Confining the equilibrium size of ¹Σ⁺ in two electrons on charges 1/2, 1/2, 1/3 and 1/3 (line)

Two electrons move in the continuum around fixed point charges: X(1), X(2), X(3) and X(4) lie on a line in that order, with spacing R. In atomic units Ĥ = h₁ + h₂ + 1/r₁₂ + C/R, with h = −∇²/2 − (1/2)/r_X(1) − (1/2)/r_X(2) − (1/3)/r_X(3) − (1/3)/r_X(4). Here C/R is the centres' exact repulsion, so C is (1/9)/1 + (1/6)/1 + (1/4)/1 + 2·(1/6)/2 + (1/6)/3 = 0.75. The point group is C∞v, of whose rotations about the z axis only multiples of 45° are used to sort the states. E(R) is the lowest level in ¹Σ⁺ (totally symmetric). Where is its minimum, with the shape held fixed?

Bounds are rounded outwards (lower ones down, upper ones up), and each chord's constant term comes from its rounded slope. Gaps and percentages come from the printed numbers, and the gaps are rounded up.

At each size, h is replaced by certified lower bounds on its levels, and 1/r₁₂ by the smaller (Q r₁₂ Q)⁻¹ on a set Q of orbital pairs. That is Bazley's lower bound on E, and it also gives a ρ below the next level. A normalized ψ of K correlated Gaussians gives the upper bound λ, with residual r = (Ĥ − λ)ψ. For a shift c that makes Ĥ + c positive, (Ĥ − E)(Ĥ − ρ)/(Ĥ + c) ≥ 0. This weighted form of Temple's inequality puts E within the gap μ(ρ + c)/(ρ − λ) of λ, for a certified μ ≥ ⟨r|(Ĥ + c)⁻¹|r⟩, rounded up far enough to cover the rounding of λ. An uncertified scan with a small basis locates the well and guides the choice of sizes. At R = 1.68, where ρ = −0.260 and c = 1.524:

K | λ | weighted gap
8 | −0.409 | 0.0136·1.264/0.149 ≤ 0.116
16 | −0.4149 | 0.00385·1.264/0.1549 ≤ 0.0315
32 | −0.41626 | 0.000794·1.264/0.15626 ≤ 0.00643
64 | −0.416537 | 0.000117·1.264/0.156537 ≤ 0.000945
128 | −0.4165782 | 1.20×10⁻⁵·1.264/0.1565782 ≤ 0.0000969
256 | −0.4165821 | 1.39×10⁻⁶·1.264/0.1565821 ≤ 0.0000113

The well's lowest upper bound is U = −0.4165821, at R = 1.68. Other sizes, each with its own c, can do with fewer Gaussians where they lie well above that:

R | Bazley | ρ | K | λ | weighted gap | best lower bound L | seconds
0.5 | 0.0543 | 0.383 | 8 | 0.0764 | 0.0112·2.643/0.3066 ≤ 0.0966 | 0.0543 | 17
1.1 | −0.3894 | −0.160 | 64 | −0.378710 | 8.62×10⁻⁵·1.609/0.218710 ≤ 0.000635 | −0.379345 | 19
1.5 | −0.4219 | −0.240 | 128 | −0.4143125 | 1.19×10⁻⁵·1.35/0.1743125 ≤ 0.0000922 | −0.4144047 | 33
1.625 | −0.4243 | −0.255 | 256 | −0.4163897 | 1.37×10⁻⁶·1.274/0.1613897 ≤ 0.0000109 | −0.4164006 | 59
1.663 | −0.4242 | −0.259 | 256 | −0.4165625 | 1.33×10⁻⁶·1.261/0.1575625 ≤ 0.0000107 | −0.4165732 | 56
1.68 | −0.4243 | −0.260 | 256 | −0.4165821 | 1.39×10⁻⁶·1.264/0.1565821 ≤ 0.0000113 | −0.4165934 | 60
1.7 | −0.4239 | −0.261 | 256 | −0.41656288 | 1.25×10⁻⁶·1.248/0.15556288 ≤ 0.00001003 | −0.41657291 | 55
1.74 | −0.4237 | −0.264 | 256 | −0.4163962 | 1.37×10⁻⁶·1.235/0.1523962 ≤ 0.0000112 | −0.4164074 | 56
1.9 | −0.4204 | −0.276 | 128 | −0.414336 | 1.47×10⁻⁵·1.18/0.138336 ≤ 0.000126 | −0.414462 | 28
2.5 | −0.4007 | −0.295 | 64 | −0.39667 | 0.000164·0.865/0.10167 ≤ 0.00140 | −0.39807 | 20
5.5 | −0.3097 | −0.278 | 8 | −0.3017 | 0.0123·0.666/0.0237 ≤ 0.3457 | −0.3097 | 19
12 | −0.2552 | −0.234 | 8 | −0.2532 | 0.00228·0.704/0.0192 ≤ 0.0836 | −0.2552 | 44

Scaling lengths by R turns R²Ĥ into a kinetic energy plus R times a fixed potential, so R²E is concave and lies above its chords. Between sizes a and b, R²(E − U) is therefore at least its own chord less |U|(R − a)(b − R). Give each size with L > U the reach w = R√((L − U)/|U|), rounded down. By Cauchy–Schwarz, E stays above U between two sizes whose reaches add up to more than the step between them:

R | L − U | w | w + next w, against the step
0.5 | 0.4708821 | 0.531 | 0.859 > 0.6
1.1 | 0.0372371 | 0.328 | 0.436 > 0.4
1.5 | 0.0021774 | 0.108 | 0.1419 > 0.125
1.625 | 0.0001815 | 0.0339 | 0.04158 > 0.038
1.663 | 0.0000089 | 0.00768 | —
1.68 | −0.0000113 | no reach | —
1.7 | 0.00000919 | 0.00798 | 0.04358 > 0.04
1.74 | 0.0001747 | 0.0356 | 0.1706 > 0.16
1.9 | 0.0021201 | 0.135 | 0.662 > 0.6
2.5 | 0.0185121 | 0.527 | 3.307 > 3
5.5 | 0.1068821 | 2.78 | 10.24 > 6.5
12 | 0.1613821 | 7.46 | —

For small R, uniting the centres and dropping the electrons' repulsion (1s², charge 5/3) gives E ≥ −25/9 + 0.75/R, which is at least −0.28 up to R = 0.3. Its reach there is 0.171, and 0.702 > 0.2 joins it to R = 0.5. Over R ≤ 12, then, E is lowest between R = 1.663 and 1.7 (±1.1%), which proves a local minimum. The chords there, rounded down to R²E ≥ 1.1694160 − 1.3959579R and 1.1848166 − 1.4051249R, keep E above −0.416597 and −0.416600, so that minimum is in [−0.416600, −0.4165821]. Reaching R = 12 from there costs at least 0.1613821. The minimum is between 0.1665821 and 0.166600 below separated centres with one 1s electron on a charge 1/2 and one 1s electron on another charge 1/2 (−1/8 − 1/8 = −0.25), a depth known to ±0.0054%. Other ways of breaking up, or of changing shape, may lie lower. Bazley's bounds alone first exceed U at R = 1.1 and 2.5, going outwards.